The order of the low levels of HeH₄⁴⁺ (centred tetrahedron, R = 1 bohr)

Two electrons move in the continuum around fixed nuclei: H(1), H(2), H(3) and H(4) form a regular tetrahedron, at a distance R from He at its centre, where R = 1. In atomic units Ĥ = h₁ + h₂ + 1/r₁₂, with h = −∇²/2 − 2/r_He − 1/r_H(1) − 1/r_H(2) − 1/r_H(3) − 1/r_H(4). Energies omit the nuclear repulsion, 4·2/1 + 6·1/1.633 ≈ 11.674. The point group is Td, with He at (0, 0, 0) and H(1) at (0.58, 0.58, 0.58) and the others placed by symmetry. Levels are numbered 1¹A₁, 2¹A₁, … in each sector. How much of their order can be proved?

Bounds are rounded outwards (lower ones down, upper ones up). Gaps come from the printed numbers.

The states of h below −0.83 are counted by the eigenvalues above 1 of its Birman–Schwinger kernel. Expanding that in 1925 Sturmians, with a bound on the rest, shows that eigenvalue number 31 is at most 0.943, so there are only 30: 5×a₁ + 6×t₂ + 2×e + t₁. Gaussian orbitals |i⟩ approximate those, and 2×t₂ + 3×a₁ + e more allow for correlation. Bounds on their residuals prove h ≥ Σ eᵢ|i⟩⟨i| − 0.83(1 − P), where P projects on all 41. These are the main ones used below, with their radius about the centre of charge, their mean inverse distance from each kind of centre (which shows where they sit) and their e:

orbital | √⟨r²⟩ | ⟨1/r_He⟩ | ⟨1/r_H(1)⟩ | e
1a₁ | 0.740 | 2.18 | 0.99 | −5.884
1t₂ | 1.30 | 0.97 | 0.88 | −3.387
2a₁ | 1.73 | 1.08 | 0.68 | −2.687
2t₂ | 1.96 | 0.62 | 0.62 | −1.965
1e | 2.1 | 0.58 | 0.56 | −1.853
3t₂ | 2.8 | 0.50 | 0.45 | −1.624
3a₁ | 3.3 | 0.54 | 0.41 | −1.433

Without repulsion a configuration has its bare energy, the sum of its e. A state with an electron outside P is only known to lie above −5.884 − 0.83 = −6.714, a ceiling on every bound from these orbitals. Bazley's projection restores part of the repulsion: by Cauchy–Schwarz, 1/r₁₂ is at least the operator that is (Q r₁₂ Q)⁻¹ on a set Q of configurations and 0 elsewhere, so that replacement lowers every level. Here Q holds all 1681 products, and the true Ĥ in the same space gives upper bounds (40 s). Each gap is relative to the level's distance below the one-electron ion at −5.883.

level | leading configuration (uncertified) | its bare energy | lower | upper | gap
1¹A₁ | (1a₁)² 97% | −5.884 − 5.884 = −11.768 | −10.533 | −10.468 | 1.4%
1³T₂ | 1a₁ 1t₂ 99% | −5.884 − 3.387 = −9.271 | −8.538 | −8.525 | 0.49%
1¹T₂ | 1a₁ 1t₂ 96% | −5.884 − 3.387 = −9.271 | −8.367 | −8.325 | 1.7%
1³A₁ | 1a₁ 2a₁ 98% | −5.884 − 2.687 = −8.571 | −7.952 | −7.944 | 0.39%
2¹A₁ | 1a₁ 2a₁ 90% | −5.884 − 2.687 = −8.571 | −7.798 | −7.756 | 2.2%
2³T₂ | 1a₁ 2t₂ 95% | −5.884 − 1.965 = −7.849 | −7.302 | −7.286 | 1.1%
2¹T₂ | 1a₁ 2t₂ 94% | −5.884 − 1.965 = −7.849 | −7.296 | −7.275 | 1.5%
1³E | 1a₁ 1e 96% | −5.884 − 1.853 = −7.737 | −7.223 | −7.207 | 1.2%
1¹E | 1a₁ 1e 95% | −5.884 − 1.853 = −7.737 | −7.218 | −7.200 | 1.4%
3³T₂ | 1a₁ 3t₂ 94% | −5.884 − 1.624 = −7.508 | −7.090 | −7.078 | 1.0%
3¹T₂ | 1a₁ 3t₂ 89% | −5.884 − 1.624 = −7.508 | −7.057 | −7.034 | 2.0%
2³A₁ | 1a₁ 3a₁ 92% | −5.884 − 1.433 = −7.317 | −6.946 | −6.938 | 0.76%
3¹A₁ | 1a₁ 3a₁ 81% | −5.884 − 1.433 = −7.317 | −6.903 | −6.880 | 2.3%

The same calculation puts every other level at −6.714 or above, so exactly 3·1 + 1·2 + 5·3 + 1·6 + 3·9 = 53 states lie lower, counting each level's spin and spatial degeneracy. The proved order is 1¹A₁ < 1³T₂ < 1¹T₂ < 1³A₁ < 2¹A₁ < {2³T₂, 2¹T₂} < {1³E, 1¹E} < 3³T₂ < 3¹T₂ < 2³A₁ < 3¹A₁, with overlapping enclosures in braces.

Separate Temple–Lehmann bounds with correlated Gaussians narrow 1¹A₁ to [−10.4735862, −10.4735139], 1³T₂ to [−8.526998, −8.526895] and 1¹T₂ to [−8.330682, −8.330412].

Where one configuration makes up at least half of both a triplet and a singlet of the same symmetry, the best of these enclosures test Hund's rule. The means are those of the pure configuration in each spin:

configuration | levels | ⟨r₁₂⟩ | ⟨1/r₁₂⟩ | singlet − triplet | lower level
1a₁ 1t₂ | 1³T₂, 1¹T₂ | 1.51, 1.26 | 0.770, 1.03 | [0.196213, 0.196586] | triplet
1a₁ 2a₁ | 1³A₁, 2¹A₁ | 1.77, 1.70 | 0.655, 0.904 | [0.146, 0.196] | triplet
1a₁ 2t₂ | 2³T₂, 2¹T₂ | 1.96, 1.94 | 0.596, 0.631 | [−0.010, 0.027] | undecided
1a₁ 1e | 1³E, 1¹E | 2.08, 2.06 | 0.561, 0.587 | [−0.011, 0.023] | undecided
1a₁ 3t₂ | 3³T₂, 3¹T₂ | 2.71, 2.68 | 0.450, 0.506 | [0.021, 0.056] | triplet
1a₁ 3a₁ | 2³A₁, 3¹A₁ | 3.16, 3.14 | 0.399, 0.467 | [0.035, 0.066] | triplet